Weighted clusters for the spin-1/2 XXZ model on the square-kagome lattice with the diagonals of its squares, J = (−1, −1, −1), Δ = −1.5

Spins 1/2 sit on the infinite square-kagome lattice with the diagonals of its squares. Its 2D cell has six sites (A1 to A4, B1, B2), and B2(−1,0) is B2 shifted by (−1,0) cells. Each cell's 14 bonds form three symmetry classes:
class 1, J₁ = −1: A1–B1, A1–B2(−1,0), A2–B1(0,−1), A2–B2, A3–B1(0,−1), A3–B2(−1,0), A4–B1, A4–B2 (making a connected net)
class 2, J₂ = −1: A1–A3, A1–A4, A2–A3, A2–A4 (making squares)
class 3, J₃ = −1: A1–A2, A3–A4 (diagonals, making dimers)
H = Σ J (SˣᵢSˣⱼ + SʸᵢSʸⱼ + Δ SᶻᵢSᶻⱼ) counts each bond once, with Δ = −1.5 and ħ = 1. Bound the ground-state energy per site, e.

Bounds are rounded outwards (lower ones down, upper ones up). Gaps and percentages come from the printed numbers.

Let t₁, t₂, t₃ be the means of ⟨SˣSˣ + SʸSʸ⟩ over each class and z₁, z₂, z₃ those of ⟨SᶻSᶻ⟩ over each class. Then e = −(4/3)t₁ − (2/3)t₂ − (1/3)t₃ + 2z₁ + z₂ + 0.5 z₃. One bond splits by its total Sᶻ, with levels −0.875, 0.125, 0.375. Term by term, e ≥ −(7/3) × 0.875 > −2.0417.

Any state bounds e from above. These repeat a unit along the given cell vectors, perhaps with commuting or disjoint gates on top, so that interval arithmetic can evaluate them on the infinite lattice.
optimized unit | repeated by | e ≤
six unentangled spins | (1,0) (0,1) | −0.5833
six spins with 14 commuting gates exp(−iθSᶻSᶻ), one a bond, in local axes | (1,0) (0,1) | −0.7807
two 12-site clusters | (2,−2) (1,1) | −0.7579
two 12-site clusters joined by six 4-site gates | (2,−2) (1,1) | −0.8007

For Anderson's cluster bound, spread one cell's total couplings, −8 for t₁, −4 for t₂, −2 for t₃, 12 for z₁, 6 for z₂ and 3 for z₃, over the matching terms in a cluster, to make an operator W. Averaged over its symmetry copies, ⟨W⟩ = 6e in the ground state, so e ≥ λ/6 for its lowest eigenvalue λ. The weights can be tuned, and other terms added with weights that cancel over equivalent places, since neither changes that average. These are six of 50 clusters tried with tuned weights, each the best trade-off of bound and simplicity in its size range, except III, picked as a weaker contrast:
I, A1 with its five neighbours: A1, A2, A3, A4, B1, B2(−1,0)
II, a class-1 bond with its six neighbours: A1, B1, A4, A3, A2, B2(−1,0), A3(0,1), A2(0,1)
III, a tetrahedron with its four neighbours: A1, A2, A3, A4, B1, B2, B1(0,−1), B2(−1,0)
IV, a tetrahedron with its four neighbours and two further sites: A1, A2, A3, A4, B1(0,−1), B1, B2, B2(−1,0), A1(0,−1), A4(0,−1)
V, A1 with its five neighbours and six further sites: A1, A2, A3, A4, B1, B2(−1,0), B2, B1(0,−1), A3(0,1), A4(−1,0), A2(−1,0), A2(0,1)
VI, a triangle with its six neighbours and five further sites: A1, A4, B1, A2, A3, B1(0,−1), B2, B2(−1,0), A2(0,1), A3(0,1), A1(0,1), A4(0,1), B2(0,1), B2(−1,1)

The table has certified lower bounds on e, with the number of free weights in brackets. The gap is from a row's best bound to the best trial state's energy, relative to that energy's magnitude, 0.8007.
cluster | sites | bonds by class | equal weights | tuned weights | added pair terms | added four-site terms | gap | seconds
I | 6 | 4+4+2 | −1.0190 | −0.9018 (6) | −0.8992 (8) | −0.8880 (30) | 11% | 0.2
II | 8 | 6+5+2 | −0.9399 | −0.8707 (20) | −0.8612 (34) | not run | 7.6% | 0.4
III | 8 | 8+4+2 | −0.8843 | none free | none free | none free | 10% | 0.2
IV | 10 | 10+5+2 | −0.8909 | −0.8519 (14) | −0.8470 (24) | not run | 5.8% | 0.6
V | 12 | 12+6+2 | −0.8980 | −0.8418 (16) | −0.8367 (40) | not run | 4.5% | 3
VI | 14 | 14+8+4 | −0.8845 | −0.8366 (24) | −0.8310 (56) | not run | 3.8% | 27
On VI, tuned weights close 57% of the gap from −0.8845 and added pair terms 6.7%.

Number the sites of III from 1 to 8. Equal weights put −1 for t₁ on 1–5, 1–8, 2–6, 2–7, 3–7, 3–8, 4–5, 4–6; −1 for t₂ on 1–3, 1–4, 2–3, 2–4; −1 for t₃ on 1–2, 3–4; 1.5 for z₁ on 1–5, 1–8, 2–6, 2–7, 3–7, 3–8, 4–5, 4–6; 1.5 for z₂ on 1–3, 1–4, 2–3, 2–4; 1.5 for z₃ on 1–2, 3–4. For total Sᶻ = 0, 1, 2, 3, 4, W's lowest levels are −5.3053, −5.0107, −3.5068, −0.2500, 5.2500. Interval Cholesky factorization proves W ≥ −5.3054, so e ≥ −0.8843.

The best lower bound is the table's entry for VI with added pair terms, whose certificate isn't printed. So −0.8310 ≤ e ≤ −0.8007, which is 0.2174 to 0.2477 below the unentangled state's −0.5833. Diagonalizing 12 sites with periods (1,1) (1,−1) gives an uncertified −0.8404, which the lower bound rules out for the infinite lattice.
uncertified mean | optimum of cluster VI | best trial state | difference × coefficient in e
t₁ | 0.2685 | 0.2557 | 0.0171
t₂ | 0.2632 | 0.2660 | −0.0019
t₃ | 0.2713 | 0.2698 | 0.0005
z₁ | −0.0691 | −0.0626 | 0.0130
z₂ | −0.0361 | −0.0373 | −0.0012
z₃ | −0.0653 | −0.0600 | 0.0027
The last column adds up to 0.0302, which differs from cluster VI's gap of 0.0303 owing to rounding.

Retuning cluster V, without added terms, at other values of Δ gives these bounds, beside some of its uncertified means:
Δ | e ≥ | z₁ | z₂ | z₃
−3 | −1.0812 | −0.09 | −0.03 | −0.12
−2.5 | −0.9945 | −0.09 | −0.03 | −0.10
−2 | −0.9150 | −0.08 | −0.03 | −0.08
−1 | −0.7749 | −0.06 | −0.04 | −0.06
−0.5 | −0.7146 | −0.05 | −0.04 | −0.05
0.5 | −0.6169 | −0.03 | −0.04 | −0.03
Used as a trial state at another Δ, the original ground state has energy e + (−(4/3)z₁ − (2/3)z₂ − (1/3)z₃)(Δ + 1.5), which can't be below that row's bound. Since e ≤ −0.8007, Δ = 0.5 gives (4/3)z₁ + (2/3)z₂ + (1/3)z₃ ≤ (−0.6169 + 0.8007)/(−2) ≤ −0.091 and Δ = −3 gives (4/3)z₁ + (2/3)z₂ + (1/3)z₃ ≥ (−1.0812 + 0.8007)/1.5 ≥ −0.187.